Handy–Bessis bounds for the potential 1/r + r⁶ (three dimensions, ℓ = 3)

A particle in three dimensions has H = ½p² + V(r), with V = 1/r + r⁶ and ħ = m = 1. Its angular momentum is ℓ = 3. Bound the lowest level of this sector, E₀.

Bounds, including derived ones, are rounded outwards (lower ones down, upper ones up). Widths and widening factors come from the printed numbers.

The reduced radial function u obeys −0.5u″ + Uu = Eu, with U = 6r⁻² + r⁻¹ + r⁶, and vanishes at the origin like r⁴. The lowest state has no node, so μₜ = ∫rᵗ Gu dr, with G = r⁴, are the moments of a positive measure. For a test function Gh, (H − E)Gh = GR with
  R = −0.5h″ − 4r⁻¹h′ + (r⁶ + r⁻¹ − E)h.
At E = E₀, ∫GRu dr = 0. Taking h = rᵗ gives
  μₜ₊₆ − Eμₜ + μₜ₋₁ − 0.5t(t + 7)μₜ₋₂ = 0
With μ₀ = 1, in terms of E, μ₁, μ₋₁, μ₂ and μ₃,
  μ₆ = E − μ₋₁
  μ₇ = −1 + Eμ₁ + 4μ₋₁
  μ₈ = 9 − μ₁ + Eμ₂
  μ₉ = 15μ₁ − μ₂ + Eμ₃

Their Hankel matrix must be positive, also when weighted by r⁻¹. For instance,
  μ₄μ₆ − μ₅² = Eμ₄ − μ₄μ₋₁ − μ₅² ≥ 0
  μ₅μ₇ − μ₆² = −E² − μ₅ + 2Eμ₋₁ + Eμ₁μ₅ + 4μ₅μ₋₁ − μ₋₁² ≥ 0
Where that fails, some h has R > 0, which the integral above forbids at E₀. At E = 10,
  h = r² − 3.4r + 2.97
  h′ = 2r − 3.4
  h″ = 2
  R = r⁸ − 3.4r⁷ + 2.97r⁶ − 10r² + 35r − 42.1 + 16.57r⁻¹
R is positive for r > 0, with minimum 0.034 at r ≈ 0.974. As h > 0 too, the local energy E + R/h exceeds E, and E₀ > 10 (Barta).
At E = 16,
  h = r⁴ − 5r³ + 7.7r² − 2.4r − 1.93
  h′ = 4r³ − 15r² + 15.4r − 2.4
  h″ = 12r² − 30r + 15.4
  R = r¹⁰ − 5r⁹ + 7.7r⁸ − 2.4r⁷ − 1.93r⁶ − 16r⁴ + 81r³ − 150.2r² + 121.1r − 40.82 + 7.67r⁻¹
R is positive for r > 0, with minimum 0.027 at r ≈ 1.39. Here h changes sign at r ≈ 1.54. Kept only where h < 0, so that hR < 0, the test function is a trial state of energy below E, so E₀ < 16.
The table has the best bounds found as more moments are used, each with an exactly checked h. Diagonalization guides the search for E. The interval's width is relative to the first excitation energy in this sector, E₁ − E₀ ≈ 9.86.

moments up to | matrix size | E₀ | width | seconds
r⁶ | 4 | ≥ 1.4 | — | 0.03
r⁸ | 5 | ≥ 10.1 | — | 0.03
r¹⁰ | 6 | [11.1, 14.7] | 0.37 | 0.04
r¹² | 7 | [11.96, 12.47] | 0.052 | 0.05
r¹⁴ | 8 | [12.15, 12.251] | 0.010 | 0.05
r¹⁶ | 9 | [12.195, 12.216] | 0.0021 | 0.06
r²⁰ | 11 | [12.20344, 12.2044] | 9.7×10⁻⁵ | 0.1
r²⁴ | 13 | [12.203700, 12.203741] | 4.2×10⁻⁶ | 0.2
r²⁸ | 15 | [12.20370783, 12.2037096] | 1.8×10⁻⁷ | 0.2

With moments up to r¹²: leaving out the matrix weighted by r⁻¹ widens the interval to [6.2, 34.6], by a factor of 56. Any positive factor may multiply both the measure and the test function, which changes the recursion. With moments up to r¹², and factors scaled to the diagonalized state's size:

factor | E₀ | width
exp(−2r) | [11.98, 12.50] | 0.053
exp(−4r) | [11.89, 12.45] | 0.057
exp(−10r) | [11.5, 14.1] | 0.26
exp(−0.7r²) | [12.11, 12.32] | 0.021
exp(−2r²) | [12.183, 12.31] | 0.013
exp(−5r²) | [−2.4, 14.9] | 1.8

With the factor exp(−2r²),
  R = −0.5h″ + (4r − 4r⁻¹)h′ + (r⁶ − 8r² + 18 + r⁻¹ − E)h
  μₜ₊₆ − 8μₜ₊₂ + [2(2t + 9) − E]μₜ + μₜ₋₁ − 0.5t(t + 7)μₜ₋₂ = 0
At E = 12.18,
  h = r⁶ − 5.9r⁵ + 13.6r⁴ − 16.34r³ + 11.302r² − 3.935r + 0.915
  h′ = 6r⁵ − 29.5r⁴ + 54.4r³ − 49.02r² + 22.604r − 3.935
  h″ = 30r⁴ − 118r³ + 163.2r² − 98.04r + 22.604
  R = r¹² − 5.9r¹¹ + 13.6r¹⁰ − 16.34r⁹ + 3.302r⁸ + 43.265r⁷ − 78.065r⁶ − 20.618r⁵ + 161.436r⁴ − 69.0988r³ − 166.66636r² + 217.7603r − 100.3277 + 16.655r⁻¹
R is positive for r > 0, with minimum 0.0012 at r ≈ 0.955. Also h > 0, so E₀ > 12.18.
At E = 12.4,
  h = r⁴ − 2.6r³ + 2.1r² − 1.1r − 0.23
  h′ = 4r³ − 7.8r² + 4.2r − 1.1
  h″ = 12r² − 15.6r + 4.2
  R = r¹⁰ − 2.6r⁹ + 2.1r⁸ − 1.1r⁷ − 8.23r⁶ + 20.8r⁵ + 4.8r⁴ − 35.96r³ + 5.8r² + 30.54r − 21.288 + 4.17r⁻¹
R is positive for r > 0, with minimum 0.018 at r ≈ 1.07. Here h changes sign at r ≈ 1.82, so E₀ < 12.4.

moments up to | E₀ with this factor | width | seconds
r⁶ | ≥ 10.0 | — | 0.02
r⁸ | [11.3, 14.0] | 0.27 | 0.03
r¹⁰ | [11.78, 12.33] | 0.056 | 0.03
r¹² | [12.183, 12.31] | 0.013 | 0.05
r¹⁴ | [12.191, 12.213] | 0.0022 | 0.07
r¹⁶ | [12.2007, 12.2051] | 4.5×10⁻⁴ | 0.06
r²⁰ | [12.20358, 12.203742] | 1.6×10⁻⁵ | 0.1
r²⁴ | [12.2037067, 12.2037121] | 5.5×10⁻⁷ | 0.2
r²⁸ | [12.20370810, 12.20370829] | 1.9×10⁻⁸ | 0.2

Let E* be the lowest level for ℓ = 4. With test functions r⁵ exp(−2r²) h,
  R = −0.5h″ + (4r − 5r⁻¹)h′ + (r⁶ − 8r² + 22 + r⁻¹ − E)h
  μₜ₊₆ − 8μₜ₊₂ + [2(2t + 11) − E]μₜ + μₜ₋₁ − 0.5t(t + 9)μₜ₋₂ = 0
  μ₆ = −22 + E − μ₋₁ + 8μ₂
  μ₇ = −1 − 26μ₁ + Eμ₁ + 5μ₋₁ + 8μ₃
  μ₈ = 11 − μ₁ − 30μ₂ + Eμ₂ + 8μ₄
At E = 15.3,
  h = r⁴ − 6r³ + 12r² − 9.4r + 3.4
  h′ = 4r³ − 18r² + 24r − 9.4
  h″ = 12r² − 36r + 24
  R = r¹⁰ − 6r⁹ + 12r⁸ − 9.4r⁷ − 4.6r⁶ + 48r⁵ − 73.3r⁴ − 36r³ + 117.2r² + 19.42r − 118.62 + 50.4r⁻¹
R is positive for r > 0, with minimum 0.045 at r ≈ 0.911. Also h > 0, so E* > 15.3.
At E = 16.1,
  h = r⁴ − 2r³ + r² − 0.9r − 0.6
  h′ = 4r³ − 6r² + 2r − 0.9
  h″ = 12r² − 12r + 2
  R = r¹⁰ − 2r⁹ + r⁸ − 0.9r⁷ − 8.6r⁶ + 16r⁵ + 13.9r⁴ − 27.6r³ − 9.3r² + 28.09r − 15.44 + 3.9r⁻¹
R is positive for r > 0, with minimum 0.043 at r ≈ 0.972. Here h changes sign at r ≈ 1.82, so E* < 16.1.
Moments up to r²⁸ put E* in [15.78756248, 15.78756266], and E* − E₀ in [3.58385419, 3.58385456].